24 + 6 + 3 unequal charges on the sphere S² with the Coulomb repulsion 1/r

33 classical particles lie on the unit sphere in ℝ³: 24 of kind A with charge q = 1, 6 of kind B with charge q = 3 and 3 of kind C with charge q = 6. A pair at chord distance r has the energy qq′ times 1/r. Enclose the lowest total energy E₀.

Bounds are rounded outwards (lower ones down, upper ones up). Unless stated otherwise, gaps come from the printed bounds, and shares of the gap are rounded so that they add up.

With t = x·y = 1 − r²/2, two unit charges have f(t) = 1/(2 − 2t)^(1/2). The zonal polynomials of S² are P₁ = t, P₂ = (3t² − 1)/2, P₃ = (5t³ − 3t)/2, P₄ = (35t⁴ − 30t² + 3)/8, … By the addition theorem, Σ_ij z_i z_j P_k(t_ij) ≥ 0 for any weights z.

First take z = q. Then any h = Σ c_k P_k ≤ f with c₁, c₂, … ≥ 0 gives E₀ ≥ [3600c₀ − 186h(1)]/2, as Σq = 60 and Σq² = 186. That is the Delsarte–Yudin problem for M = 600/31 ≈ 19.355 equal particles. If their low multipoles vanished, a particle's partners would have Σ t^j = M⟨t^j⟩ − 1, with the uniform average ⟨t^j⟩, that is −1, 5.4516, −1, 2.871, −1, 1.765, … The best h of degree m touches f at the nodes t of their Gauss or Radau rule, with weights w, and proves 93 Σ w f. The table uses the unrounded t and w.
m | t (w) | f(t) | lower bound
1 | −0.054 (18.35) | 0.6886 | 1175
2 | −1 (4.54), 0.257 (13.81) | 0.5000, 0.8201 | 1264
3 | −0.607 (9), 0.477 (9.36) | 0.5577, 0.9780 | 1317.7
4 | −1 (1.96), −0.350 (9.11), 0.571 (7.28) | 0.5000, 0.6085, 1.079 | 1337.6
5 | −0.803 (4.71), −0.115 (7.78), 0.628 (5.86) | 0.5266, 0.6697, 1.159 | 1347.2
6 | −1 (0.93), −0.665 (5.15), −0.018 (6.89), 0.645 (5.39) | 0.5000, 0.5480, 0.7010, 1.187 | 1349.3

A single h touches f at the same t for all pairs, whatever their charges. Instead give pairs of the kinds a and b their own h_ab = c_ab + Σ G_k[a, b] P_k ≤ f. If the matrices G_k are positive semidefinite, each multipole term T_k = ½ Σ_ij q_i q_j G_k[a_i, a_j] P_k(t_ij) is nonnegative, and E is a constant plus Σ_pairs qq′(f − h_ab) + Σ T_k. A certificate of degree 3, checked in interval arithmetic, is
h_AA = 0.8247 + 0.576 P₁ + 0.331 P₂ + 0.182 P₃
h_AB = 0.8244 + 0.547 P₁ + 0.299 P₂ + 0.141 P₃
h_AC = 0.8188 + 0.511 P₁ + 0.256 P₂ + 0.101 P₃
h_BB = 0.821 + 0.522 P₁ + 0.271 P₂ + 0.112 P₃
h_BC = 0.8128 + 0.487 P₁ + 0.232 P₂ + 0.079 P₃
h_CC = 0.8027 + 0.455 P₁ + 0.199 P₂ + 0.057 P₃
The G_k pass an exact positivity test, with determinants 7.2×10⁻⁷, 1.2×10⁻⁷, 3.8×10⁻⁷. The constant is qq′c_ab for each pair, less ½q² Σ_k G_k[a, a] for each particle:
E₀ ≥ 276 × 0.8247 + 432 × 0.8244 + 432 × 0.8188 + 135 × 0.821 + 324 × 0.8128 + 108 × 0.8027 − 12 × 1.089 − 27 × 0.905 − 54 × 0.711 = 1322.4564.

Semidefinite programs give the best certificates. The middle columns are the dual optimum's nearest shell with at least 0.05 partners, as t (partners), and are uncertified.
degree | A around A | A around B | A around C | B around B | B around C | C around C | lower bound | seconds
1 | 0.018 (23) | −0.017 (24) | −0.071 (24) | −0.053 (5) | −0.107 (6) | −0.166 (2) | 1176 | 0.06
2 | 0.354 (18.19) | 0.307 (17.91) | 0.232 (16.8) | 0.257 (4.13) | 0.177 (4.2) | 0.09 (2) | 1267 | 0.09
3 | 0.595 (13) | 0.537 (10.72) | 0.441 (11.74) | 0.474 (3.09) | 0.369 (3.27) | 0.253 (1.2) | 1322.9 | 0.1
6 | 0.817 (6.43) | 0.735 (4.28) | 0.579 (8.9) | 0.641 (2.31) | 0.467 (2.65) | 0.252 (0.49) | 1365.39 | 0.3
10 | 0.868 (2.55) | 0.771 (5.45) | 0.663 (9.26) | 0.637 (2.04) | 0.101 (4.05) | −0.014 (1.4) | 1372.446 | 0.8
16 | 0.866 (2.38) | 0.777 (5.66) | 0.671 (8.79) | 0.655 (1.39) | 0.148 (4.5) | −0.039 (1.09) | 1372.766 | 1.0
24 | 0.866 (2.38) | 0.777 (5.65) | 0.671 (8.79) | 0.654 (1.4) | 0.147 (4.47) | −0.037 (1.1) | 1372.771 | 2.0

The best of 800 numerical descents (point group C1) has its nearest pairs in these ranges (up to four in a row).
pairs | t (partners) | energy of all such pairs
A around A | 0.89 to 0.79 (2.67), 0.62 to −1 (20.33) | 237.6444
A around B | 0.81 to 0.73 (5.5), 0.5 to 0.24 (3.33), 0.15 to −0.16 (4.33), −0.23 to −0.99 (10.83) | 366.6944
A around C | 0.69 to 0.64 (7.67), 0.37 to 0.21 (3.67), 0.12 (0.33), −0.09 to −0.27 (3.33) | 359.8716
B around B | 0.69 to 0.68 (1), 0.35 to 0.25 (1.67), 0.17 (0.33), −0.49 (0.33) | 107.8951
B around C | 0.55 (0.67), 0.24 to 0.07 (3), −0.24 (0.33), −0.42 to −0.46 (0.67) | 233.0156
C around C | −0.03 to −0.05 (1.33), −0.97 (0.67) | 68.0985
So 1372.771 ≤ E₀ ≤ 1373.220. Relative to the correlation energy (the 333.8 saved over random positions), the gap is 7.2% with a single h of degree 6, and with matrices 59% at degree 1, 32% at 2, 15% at 3, 2.3% at 6, 0.23% at 10, 0.14% at 16 and 0.13% at 24.

From unrounded values, the last gap comes from f − h on AA pairs (15%), T₁ (11%), f − h on BC pairs (11%), f − h on AB pairs (10%) and other terms, each no larger (53% in all). In the degree-24 certificate, the top eigenvectors of G₁, G₂, …, times the charges, weight a C 4.92, 3.98, 2.93, 1.85, 0.82, −0.08, −0.81, −1.3 times as much as an A, against the charge ratio 6.